Barta's bound for the Heisenberg model on a 15-site fragment of the simple cubic lattice

For 15 spins 1/2, H = Σ Sᵢ·Sⱼ over 21 bonds: 1–2, 1–6, 2–3, 2–7, 3–9, 4–5, 4–6, 5–7, 5–11, 6–7, 6–8, 6–12, 7–9, 7–13, 8–9, 8–10, 9–14, 11–13, 12–13, 12–15, 13–14. Bound the lowest energy E with total Sᶻ = 1/2, and the step from E to the lowest energy with Sᶻ = 3/2.

Bounds are rounded outwards (lower ones down, upper ones up) unless marked “about”. Errors and the step's range come from the printed bounds.

Rotating the sublattice {2,5,6,9,10,13,15} by π about z (Marshall) makes every exchange element −1/2, so E ≥ min Hψ/ψ for any ψ > 0 on the 6435 configurations with 7 spins down. By Lieb–Mattis the ground state has spin (8 − 7)/2 = 1/2, so E is its energy. If a counts antiparallel bonds, ψ = 1 has Hψ/ψ = 5.25 − a. As a is at most 21 and averages 21×2×7×8/(15×14) = 56/5, −15.75 ≤ E ≤ −5.950.

Take ψ = tᵃ with t = 1.24. Exchanging an antiparallel bond's spins adds −½t^(the change in a) to the diagonal energy. The worst configuration at each a:
a | configurations | down spins of the worst | Hψ/ψ
21 | 1 | {2,5,6,9,10,13,15} | −5.25 − ½(2t⁻² + 4t⁻³ + 4t⁻⁴ + 4t⁻⁵ + 4t⁻⁶ + 2t⁻⁷ + t⁻⁸) ≥ −9.339
19 | 7 | {2,5,6,9,10,12,13} | −4.25 − ½(t² + 3t⁻² + 6t⁻³ + 3t⁻⁴ + 2t⁻⁵ + 3t⁻⁶ + t⁻⁷) ≥ −9.067
18 | 18 | {1,3,5,7,8,12,14} | −3.75 − ½(2t + 3t⁻² + 5t⁻³ + 6t⁻⁴ + 2t⁻⁵) ≥ −8.887
17 | 29 | {2,5,6,9,10,12,14} | −3.25 − ½(t² + t + 1 + t⁻¹ + 2t⁻² + 7t⁻³ + 4t⁻⁴) ≥ −8.875
16 | 99 | {2,4,7,9,10,11,12} | −2.75 − ½(t + 3 + 4t⁻¹ + 5t⁻² + 3t⁻³) ≥ −8.896
15 | 225 | {3,5,6,7,10,12,14} | −2.25 − ½(2t + 4 + 6t⁻¹ + 3t⁻²) ≥ −8.885
14 | 485 | {2,4,7,9,10,13,15} | −1.75 − ½(t⁴ + t² + 2t + 3 + 4t⁻¹ + 3t⁻²) ≥ −9.030
13 | 808 | {2,5,7,9,10,13,15} | −1.25 − ½(t⁸ + 2t + 2 + 4t⁻¹ + 4t⁻²) ≥ −9.199
12 | 1084 | {2,5,6,7,10,12,13} | −0.75 − ½(t⁷ + 2t² + t + 3 + 5t⁻¹) ≥ −8.678
11 | 1219 | {3,4,6,8,9,11,12} | −0.25 − ½(t⁴ + 3t³ + 2t² + 2t + 2 + t⁻¹) ≥ −8.473
10 | 1108 | {2,5,7,8,9,10,15} | 0.25 − ½(t⁵ + 2t⁴ + 2t² + 3t + 1 + t⁻¹) ≥ −7.881
9 | 755 | {3,4,6,8,9,12,14} | 0.75 − ½(t⁵ + t⁴ + 3t³ + 2t² + t + 1) ≥ −7.416
8 | 412 | {6,7,8,9,12,13,14} | 1.25 − ½(4t⁴ + 2t³ + 2t²) ≥ −6.923
7 | 153 | {2,3,5,7,9,13,14} | 1.75 − ½(t⁸ + t⁵ + 2t³ + t + 1 + t⁻¹) ≥ −5.941
6 | 29 | {1,4,5,6,8,10,11} | 2.25 − ½(t⁵ + 4t⁴ + t³) ≥ −4.898
5 | 3 | {1,4,6,8,10,12,15} | 2.75 − ½(t⁸ + 2t⁵ + 2t³) ≥ −4.884
So E ≥ −9.339. Raising t worsens the row a = 13, and lowering it a = 21. Numerically, those values of a hold 11% and 13% of the true state's weight.

For comparison, H is the sum of the stars of 1, 3, 4 and 5 bonds around {2,5,6,9,10,13,15}, with the minima −(1 + 2)/4, −(3 + 2)/4, −(4 + 2)/4 and −(5 + 2)/4, so E ≥ −2×0.75 − 2×1.25 − 2×1.5 − 1.75 = −8.75.

The eigenvector certifies −7.85454 ≤ E ≤ −7.85453. Barta's and Rayleigh's bounds, each optimized, with parameters counted after symmetry and errors relative to that upper end:
  tᵃ (1 parameter): −9.275 (18%) and −7.431 (5.4%)
  a factor per bond and site (19 parameters, 0.3 s): −8.548 (8.8%) and −7.715 (1.8%)
  + pairs at distance 2 (39 parameters, 0.8 s): −8.333 (6.1%) and −7.759 (1.2%)
  + all pairs (56 parameters, 1 s): −8.249 (5.0%) and −7.790 (0.82%)
Rayleigh's best t is about 1.363, and at its unrounded value Barta's bound is about −12.1.

With 6 spins down, such functions give [−7.801, −7.326]. So by them alone the step lies between −7.801 + 7.79 = −0.011 and −7.326 + 8.249 = 0.923, which doesn't even show its sign. That sector's eigenvector certifies [−7.38128, −7.38127], and the two eigenvectors narrow the difference to [0.47325, 0.47327].